Closed-form bounds for a C₂₄H₁₈ hydrocarbon with four hexagons in the Hubbard model

The molecule is C₂₄H₁₈, with the SMILES C=Cc1ccc2ccc3c(C=Cc4ccccc4)cccc3c2c1. Its 24 carbons, numbered in that order, have one π orbital each, and the 27 bonds are 1–2–…–18, 19–20–21–22–23–24, 3–24, 6–23, 9–22, 10–19 and 13–18. The Hamiltonian is H = −t Σ hᵢⱼ + U Σ nᵢ↑nᵢ↓, where hᵢⱼ = Σσ (c†ᵢσ cⱼσ + h.c.) hops along a bond. Here t = 1 and U = 1, so energies are in units of t.

We bracket E₀, the lowest energy of this finite lattice model with 24 π electrons, from the bond graph and its spectrum. Working figures are rounded, while bounds come from interval arithmetic.

Bounds are rounded outwards (lower ones down, upper ones up), and working figures to the nearest. Gaps and percentages come from the printed bounds, and a percentage after “at least” is rounded down.

The graph is bipartite, with the 12 atoms 1, 3, 5, 7, 9, 11, 13, 15, 17, 19, 21 and 23 on one sublattice and 12 on the other, so by Lieb's theorem the ground state has spin 0. Its adjacency matrix A has no zero eigenvalues, and the eigenvalues are ±x, where y = x² solves y¹² − 27y¹¹ + 314y¹⁰ − … + 100 = 0. So x = 2.4801, 2.1797, 2.0673, 1.7082, 1.5452, 1.3227, 1.2524, 1 (twice), 0.8014, 0.6264 and 0.4077. Dropping the repulsion gives E₀ ≥ −2Σx ≥ −32.783.

At half filling the repulsion equals 0.5Σ(nᵢ − 1)². Give each atom all of its repulsion and half of each hop. Its d neighbours act as one orbital with hopping √d/2, so that star's lowest energy is 0.25 − √(0.0625 + d). With one of degree 1, 16 of degree 2 and seven of degree 3, E₀ ≥ −0.7808 − 16×1.1862 − 7×1.5000 = −30.2600.

Langer and Mattis's bound splits H − 6 by spin, into two copies of Tσ + 0.25Σsᵢ(nᵢσ − ½), where Tσ is one spin's hopping and sᵢ = 2nᵢ,−σ − 1 = ±1 is conserved. With s the diagonal matrix of those signs, each is at least −½tr√(A² + 0.0625 − 0.25(As + sA)). Changing sign on one sublattice reverses only the last term, so by concavity it can be dropped:
E₀ ≥ 6 − tr√(A² + 0.0625) ≈ 6 − 2(2.4927 + 2.1940 + 2.0824 + 1.7264 + 1.5653 + 1.3461 + 1.2771 + 2×1.0308 + 0.8395 + 0.6744 + 0.4782) = −27.4754, and the certified bound is E₀ ≥ −27.476.

Counting closed walks avoids the eigenvalues. From tr A² = 54, Jensen's inequality gives E₀ ≥ 6 − 24√(9/4 + 0.0625) ≥ −30.497. The graph has 27 bonds, 37 two-bond paths, 51 three-bond paths, seven three-armed stars and four 6-cycles, so tr A⁴ = 2×27 + 4×37 = 202 and tr A⁶ = 2×27 + 12×37 + 6×51 + 12×7 + 12×4 = 936. The Gauss rule with these moments of y = x² has nodes at the roots of 483y² − 2889y + 2435, 1.01514 and 4.96623, with weights 16.49911 and 7.50089. It can only overestimate √(y + 0.0625), whose fourth derivative is negative, so E₀ ≥ −27.949, which recovers 84% of the 3.021 that Jensen lost.

From above, the free determinant has double occupancy 1/4 on each atom, so E₀ ≤ 6 − 2Σx ≤ −26.782.

The free determinant Φ can also be mixed with Σ(nᵢ↑ − ½)(nᵢ↓ − ½)Φ. Φ's bond orders pᵢⱼ = (sign A)ᵢⱼ run from 0.411 on 2–3 to 0.907 on 1–2. Before rounding, they have Σp⁴ = 4.581 over all pairs and Σp³ = 6.682 over bonds. By Wick's theorem the new state has norm² v = (24 + 2×4.581)/16 = 2.073, and lies (32.782 + 2×6.682)/(4v) = 5.565 above Φ. This two-state mixture has about −26.782 + 2.7825 − √(2.7825² + v), and gives E₀ ≤ −27.132.

With the two-state mixture, −27.476 ≤ E₀ ≤ −27.132, a gap of 1.3% of that state's binding energy from separate atoms. A matrix-product state of bond dimension 200 reaches −27.187, so at least 15% of that gap is on the upper side. Redoing the closed-form constructions at other U gives:

U | E₀ ≥ | ≤ free determinant | ≤ two-state mixture | gap to the best of these
0.25 | −31.327 | −31.282 | −31.305 | 0.070%
0.5 | −29.960 | −29.782 | −29.873 | 0.29%
2 | −23.374 | −20.782 | −22.003 | 6.2%
3 | −20.175 | −14.782 | −17.136 | 18%
4 | −17.639 | −8.782 | −12.394 | 42%